Lehmann's and Ritz's bounds from two functions for a cosine potential between two walls

(a) A particle on 0 < θ < π, with ψ = 0 at both ends, has H = −d²/dθ² + V with V = (1/2) cos θ − (1/4) cos 2θ (ħ²/2m = 1). E₀ < E₁ < … are its levels. Enclose E₀ and E₁ with 2 × 2 matrices.
(b) As in (a), with V = (1/2) cos θ − 2 cos 2θ.

Bounds, including those on roots, are rounded outwards (lower ones down, upper ones up). Percentage gaps come from the rounded numbers as printed.

(a) Writing ψ = f(θ) sin θ turns H into −∇² + V on f, where ∇²f = f″ + 2f′ cot θ, with weight sin²θ, and V gains the constant 1. With c = cos θ ∈ [−1, 1] and the constant 1 included, V = −c²/2 + c/2 + 5/4.

Without V, level n is n(n + 2). Since
  V − 1/4 = −c²/2 + c/2 + 1 = (c + 1)(1 − c/2) ≥ 0
min–max gives E₂ ≥ 8 + 1/4 = 33/4.

Put K = H − 33/4, and take χ₁ = 1 and χ₂ = c. Then Kχ₁ = −c²/2 + c/2 − 7 and Kχ₂ = −c³/2 + c²/2 − 4c. Averaging over the normalized measure, ⟨cⁿ⁺²⟩/⟨cⁿ⟩ = (n + 1)/(n + 4) and odd moments vanish, so ⟨c²⟩ = 1/4, ⟨c⁴⟩ = 1/8 and ⟨c⁶⟩ = 5/64. Then
  A₁₁ = (χ₁, Kχ₁) = ⟨−c²/2 + c/2 − 7⟩ = −1/8 − 7 = −57/8
  A₁₂ = (χ₁, Kχ₂) = ⟨−c³/2 + c²/2 − 4c⟩ = 1/8
  A₂₂ = (χ₂, Kχ₂) = ⟨−c⁴/2 + c³/2 − 4c²⟩ = −1/16 − 1 = −17/16
  B₁₁ = (Kχ₁, Kχ₁) = ⟨c⁴/4 − c³/2 + 29c²/4 − 7c + 49⟩ = 1/32 + 29/16 + 49 = 1627/32
  B₁₂ = (Kχ₁, Kχ₂) = ⟨c⁵/4 − c⁴/2 + 23c³/4 − 11c²/2 + 28c⟩ = −1/16 − 11/8 = −23/16
  B₂₂ = (Kχ₂, Kχ₂) = ⟨c⁶/4 − c⁵/2 + 17c⁴/4 − 4c³ + 16c²⟩ = 5/256 + 17/32 + 4 = 1165/256
and the overlaps are S = [[1, 0], [0, 1/4]]. A is negative definite, with determinant 967/128.

Write E = 33/4 − s. Ritz's det(A + sS) = 0 is 32s² − 364s + 967 = 0, with roots of at least 7.1465 and 4.2284. Lehmann's det(B + sA) = 0 is 61888s² − 705220s + 1878527 = 0, with roots of at most 7.1496 and 4.2456. The latter is Ritz's method for 1/K on the vectors Kχ, and gives lower bounds on E₀ and E₁, since K has no third negative level.

So 1.1004 ≤ E₀ ≤ 1.1035 and 4.0044 ≤ E₁ ≤ 4.0216, gaps of 0.11% and 0.59% of the numerical spacing. The uncertified numerical values are 1.10070 and 4.00866.

(b) With c = cos θ ∈ [−1, 1] and the constant 1 included, V = −4c² + c/2 + 3.

Without V, level n is n(n + 2). Since
  V + 3/2 = −4c² + c/2 + 9/2 = (c + 1)(9/2 − 4c) ≥ 0
min–max gives E₂ ≥ 8 − 3/2 = 13/2.

Put K = H − 13/2, and take χ₁ = 1 and χ₂ = c. Then Kχ₁ = −4c² + c/2 − 7/2 and Kχ₂ = −4c³ + c²/2 − c/2. Averaging over the normalized measure, ⟨cⁿ⁺²⟩/⟨cⁿ⟩ = (n + 1)/(n + 4) and odd moments vanish, so ⟨c²⟩ = 1/4, ⟨c⁴⟩ = 1/8 and ⟨c⁶⟩ = 5/64. Then
  A₁₁ = (χ₁, Kχ₁) = ⟨−4c² + c/2 − 7/2⟩ = −1 − 7/2 = −9/2
  A₁₂ = (χ₁, Kχ₂) = ⟨−4c³ + c²/2 − c/2⟩ = 1/8
  A₂₂ = (χ₂, Kχ₂) = ⟨−4c⁴ + c³/2 − c²/2⟩ = −1/2 − 1/8 = −5/8
  B₁₁ = (Kχ₁, Kχ₁) = ⟨16c⁴ − 4c³ + 113c²/4 − 7c/2 + 49/4⟩ = 2 + 113/16 + 49/4 = 341/16
  B₁₂ = (Kχ₁, Kχ₂) = ⟨16c⁵ − 4c⁴ + 65c³/4 − 2c² + 7c/4⟩ = −1/2 − 1/2 = −1
  B₂₂ = (Kχ₂, Kχ₂) = ⟨16c⁶ − 4c⁵ + 17c⁴/4 − c³/2 + c²/4⟩ = 5/4 + 17/32 + 1/16 = 59/32
and the overlaps are S = [[1, 0], [0, 1/4]]. A is negative definite, with determinant 179/64.

Write E = 13/2 − s. Ritz's det(A + sS) = 0 is 16s² − 112s + 179 = 0, with roots of at least 4.53 and 2.469. Lehmann's det(B + sA) = 0 is 1432s² − 10940s + 19607 = 0, with roots of at most 4.769 and 2.872.

So 1.731 ≤ E₀ ≤ 1.970 and 3.628 ≤ E₁ ≤ 4.031, gaps of 11% and 19% of the numerical spacing. The uncertified numerical values are 1.8204 and 3.9452.